The Jordan–Wigner solution of the transverse-field Ising model on a square

Each site has a spin ½ with Pauli matrices X, Y, Z, and a string is a product of these. Enclose the lowest eigenvalue E₀ of
  (a) H = −X₁X₂ − X₂X₃ − X₃X₄ − X₁X₄ − Z₁ − Z₂ − Z₃ − Z₄
  (b) H = −2X₁X₂ − 2X₂X₃ − 2X₃X₄ − 2X₁X₄ − Z₁ − Z₂ − Z₃ − Z₄
  (c) H = X₁X₂ + X₂X₃ + X₃X₄ + X₁X₄ − 3Z₁ − 3Z₂ − 3Z₃ − 3Z₄

Bounds, including intermediate ones, are rounded outwards (lower ones down, upper ones up). Percentages come from the rounded numbers as printed.

(a) Let aⱼ = Z₁⋯Zⱼ₋₁Xⱼ and bⱼ = Z₁⋯Zⱼ₋₁Yⱼ, which all anticommute and square to 1. The parity Π = Z₁Z₂Z₃Z₄ commutes with H. Then X₁X₂ = ia₂b₁, X₂X₃ = ia₃b₂, X₃X₄ = ia₄b₃, X₁X₄ = −ia₁b₄Π, Z₁ = −ia₁b₁, Z₂ = −ia₂b₂, Z₃ = −ia₃b₃, Z₄ = −ia₄b₄. So H = Σ Mⱼₖ iaⱼbₖ in each sector. Rotating the a's and the b's separately makes M diagonal, so the levels are Σ ±ε over its singular values ε. The level −Σε has Π = sign det M, and each change of a sign flips Π.

For Π = 1, M = [[1, 0, 0, 1], [−1, 1, 0, 0], [0, −1, 1, 0], [0, 0, −1, 1]] and MMᵀ = [[2, −1, 0, 1], [−1, 2, −1, 0], [0, −1, 2, −1], [1, 0, −1, 2]], with characteristic polynomial x⁴ − 8x³ + 20x² − 16x + 4 = (x² − 4x + 2)². Its roots x = ε² give
  ε² = 2 − √2, so 0.765 < ε < 0.766, twice
  ε² = 2 + √2, so 1.847 < ε < 1.848, twice
As det M = 2, no mode need be excited. The lowest level is at least −0.766 − 0.766 − 1.848 − 1.848 = −5.228 and at most −5.224.

For Π = −1, M = [[1, 0, 0, −1], [−1, 1, 0, 0], [0, −1, 1, 0], [0, 0, −1, 1]] and MMᵀ = [[2, −1, 0, −1], [−1, 2, −1, 0], [0, −1, 2, −1], [−1, 0, −1, 2]], with characteristic polynomial x⁴ − 8x³ + 20x² − 16x = x(x − 4)(x − 2)². Its roots x = ε² give
  ε² = 4, so ε = 2
  ε² = 2, so ε = √2, twice
  ε² = 0, so ε = 0
As det M = 0, a zero mode fixes the parity at no cost. The lowest level is −√2 − √2 − 2 = −2 − 2√2 ≈ −4.8284.

So −5.228 ≤ E₀ ≤ −5.224, and the ground state has Π = 1. The term-by-term bound, −8, is 53% deeper than this lower bound.

(b) For Π = 1, M = [[1, 0, 0, 2], [−2, 1, 0, 0], [0, −2, 1, 0], [0, 0, −2, 1]] and MMᵀ = [[5, −2, 0, 2], [−2, 5, −2, 0], [0, −2, 5, −2], [2, 0, −2, 5]], with characteristic polynomial x⁴ − 20x³ + 134x² − 340x + 289 = (x² − 10x + 17)². Its roots x = ε² give
  ε² = 5 − 2√2, so 1.473 < ε < 1.474, twice
  ε² = 5 + 2√2, so 2.797 < ε < 2.798, twice
As det M = 17, no mode need be excited. The lowest level is at least −1.474 − 1.474 − 2.798 − 2.798 = −8.544 and at most −8.540.

For Π = −1, M = [[1, 0, 0, −2], [−2, 1, 0, 0], [0, −2, 1, 0], [0, 0, −2, 1]] and MMᵀ = [[5, −2, 0, −2], [−2, 5, −2, 0], [0, −2, 5, −2], [−2, 0, −2, 5]], with characteristic polynomial x⁴ − 20x³ + 134x² − 340x + 225 = (x − 9)(x − 5)²(x − 1). Its roots x = ε² give
  ε² = 9, so ε = 3
  ε² = 5, so ε = √5, twice
  ε² = 1, so ε = 1
As det M = −15, no mode need be excited. The lowest level is −1 − √5 − √5 − 3 = −4 − 2√5 ≈ −8.4721.

So −8.544 ≤ E₀ ≤ −8.540, and the ground state has Π = 1. The term-by-term bound, −12, is 40% deeper than this lower bound.

(c) For Π = 1, M = [[3, 0, 0, −1], [1, 3, 0, 0], [0, 1, 3, 0], [0, 0, 1, 3]] and MMᵀ = [[10, 3, 0, −3], [3, 10, 3, 0], [0, 3, 10, 3], [−3, 0, 3, 10]], with characteristic polynomial x⁴ − 40x³ + 564x² − 3280x + 6724 = (x² − 20x + 82)². Its roots x = ε² give
  ε² = 10 − 3√2, so 2.399 < ε < 2.4, twice
  ε² = 10 + 3√2, so 3.773 < ε < 3.774, twice
As det M = 82, no mode need be excited. The lowest level is at least −2.4 − 2.4 − 3.774 − 3.774 = −12.348 and at most −12.344.

For Π = −1, M = [[3, 0, 0, 1], [1, 3, 0, 0], [0, 1, 3, 0], [0, 0, 1, 3]] and MMᵀ = [[10, 3, 0, 3], [3, 10, 3, 0], [0, 3, 10, 3], [3, 0, 3, 10]], with characteristic polynomial x⁴ − 40x³ + 564x² − 3280x + 6400 = (x − 16)(x − 10)²(x − 4). Its roots x = ε² give
  ε² = 16, so ε = 4
  ε² = 10, so ε = √10, twice
  ε² = 4, so ε = 2
As det M = 80, the lowest mode must be excited. The lowest level is −√10 − √10 − 4 + 2 = −2 − 2√10 ≈ −8.3246.

So −12.348 ≤ E₀ ≤ −12.344, and the ground state has Π = 1. The term-by-term bound, −16, is 30% deeper than this lower bound.